Bounds on ground-state correlations in the spinless model with two repulsions on the Union Jack lattice at n = 1/4

Spinless fermions move on an infinite two-dimensional lattice with sites A and B in each cell. Each cell's bonds, with the far end's cell offset in brackets, are of three types:
  α (half-diagonals): A–B, B–A(1,0), B–A(0,1), B–A(1,1), with t = 1, V = 2
  β (sides): A–A(1,0), A–A(0,1), with t = 1, V = 2
  γ (farther pairs): A–A(1,1), A–A(1,−1), with t = 0, V = 1
Coordination numbers are 12 for A, and 4 for B.

  H = Σ_bonds [−t T_ij + V n_i n_j],

with T_ij = c†_i c_j + h.c. and n_i = c†_i c_i. There are n = 1/4 fermions per site, or 1/2 per cell, and e is the ground-state energy per site. What can be proved about ⟨n(A00) n(A01)⟩ and ⟨T(A00,B00)⟩ and about other local means, in any ground state averaged over the translations and point symmetries of H? Sites are named by position, so B10 is site B of cell (1,0).

Bounds and proved ranges are rounded outwards (lower ends down, upper ends up), and a tiny safety margin can shift even round values. Percentages and ratios come from the printed numbers.

The state's expectation values (moments) have the given density, and obey four more kinds of constraint. Minimizing and maximizing a mean over all symmetric moments that do so is a semidefinite program, whose dual certifies the range.

Positivity: ⟨O†O⟩ ≥ 0 for every O on one bond, and for all linear combinations of the following. Operators are taken from windows: those of radius 0 and 1, counted in bonds, around the sites A00 B00 A01 B01 A02 A10 A11 A12 hold 8 and 32 sites. The largest supplies c_i. That of radius 0 supplies n_i; c†_i c_j; c_i c_j; ñ_i c_j; ñ_i c_l. Here a pair i, j is a bond; l is two bonds from i; ñ_i = n_i − ½. Adjoints are included. Positivity is also imposed for all O on the sites A00 B00 A01 B01 A10 A11. These involve 516 moments and give e ≥ −0.6780.

Energy: a ground state lies below every trial state. Uncorrelated sites, filled at random, have energy 0.4375. A Hartree–Fock state with about equal densities on equivalent sites gives e ≤ −0.5857. Separate strips holding 19/24 of the bonds, in matrix-product states of bond dimension 50, give e ≤ −0.5261. So the moments' energy is held below −0.5857.

Stationarity: ⟨[H, O]⟩ = 0 for every number-conserving O. A search among O of low degree gave two independent equations with no new moments, raising the bound to −0.6774. An example follows.
O = c†_i c_j − h.c., with i = B11, j = A11, gives after merging equivalent terms
  −2⟨n(A11)⟩ + 2⟨n(B11)⟩ + 2⟨T(A11,B11)⟩ − 2⟨T(A11,A12)⟩ − ⟨T(A11,A22)⟩ + 2⟨T(A01,B11)⟩ + 2⟨T(B01,B11)⟩ + ⟨T(B00,B11)⟩ + ⟨n(A11) T(B11,A22)⟩ − 4⟨n(A01) T(A11,B11)⟩ − 4⟨n(B01) T(A11,B11)⟩ − 2⟨n(A02) T(A11,B11)⟩ − ⟨n(A00) T(A11,B11)⟩ − 2⟨n(B00) T(A11,B11)⟩ = 0.
Without stationarity, the moments found at the lowest and highest ⟨n(A00) n(A01)⟩ make it 0.41 and −0.78.

Stability: the state is a ground state of H − μN for some chemical potential μ, so ⟨O†[H − μN, O]⟩ ≥ 0. This is imposed for linear combinations of one-site operators from the window of radius 0. Since μ is unknown, they have to conserve N. For Hermitian O it is the sum rule ⟨[O, [H, O]]⟩ ≥ 0:
  O = n(A00) gives 4⟨T(A00,B00)⟩ + 4⟨T(A00,A01)⟩ ≥ 0.

The table has the proved ranges as constraints are added, and then as some are weakened again.
constraints | ⟨n(A00) n(A01)⟩ | ⟨T(A00,B00)⟩ | seconds
single bonds and energy | 0.000 to 0.259 | −0.189 to 0.501 | <0.1
positivity and energy | 0.000 to 0.090 | 0.224 to 0.340 | 3
+ stationarity | 0.000 to 0.073 | 0.227 to 0.336 | 2
+ stability | 0.000 to 0.073 | 0.227 to 0.336 | 2
no energy ceiling | 0.000 to 0.413 | −0.001 to 0.336 | 3
no energy ceiling and no stability | 0.000 to 0.425 | −0.334 to 0.336 | 3
For ⟨n(A00) n(A01)⟩, stationarity narrows the range by 19%. With no ceiling it is 5.7 times as wide. For ⟨T(A00,B00)⟩, stationarity narrows the range by 6.0%. With no ceiling it is 3.1 times as wide, and there stability cuts 50% of the range.

With all constraints, the proved ranges are these, beside uncertified values.
mean | bonds apart | proved range | best trial state
⟨n(A00)⟩ | 0 | 0.153 to 0.275 | 0.190
⟨n(B00)⟩ | 0 | 0.225 to 0.347 | 0.310
⟨T(A00,B00)⟩ | 1 | 0.227 to 0.336 | 0.313
⟨T(A00,A01)⟩ | 1 | 0.120 to 0.255 | 0.188
⟨T(A00,A11)⟩ | 1 | −0.065 to 0.148 | 0.072
⟨T(A00,A12)⟩ | 2 | −0.140 to 0.067 | −0.030
⟨T(A00,A02)⟩ | 2 | −0.174 to 0.151 | −0.019
⟨T(B00,B01)⟩ | 2 | −0.089 to 0.288 | 0.205
⟨T(A00,B01)⟩ | 2 | −0.074 to 0.073 | −0.002
⟨n(A00) n(A01)⟩ | 1 | 0.000 to 0.073 | 0.027
⟨n(A00) n(B00)⟩ | 1 | 0.000 to 0.046 | 0.034
⟨n(A00) n(A11)⟩ | 1 | 0.000 to 0.122 | 0.035
⟨n(A00) n(B01)⟩ | 2 | 0.007 to 0.137 | 0.059
⟨n(B00) n(B01)⟩ | 2 | 0.000 to 0.256 | 0.086
⟨n(A00) n(A12)⟩ | 2 | 0.000 to 0.158 | 0.036

The energy itself is known to 9.0% of the 1.0232 gained over the uncorrelated sites: −0.6774 ≤ e ≤ −0.5857.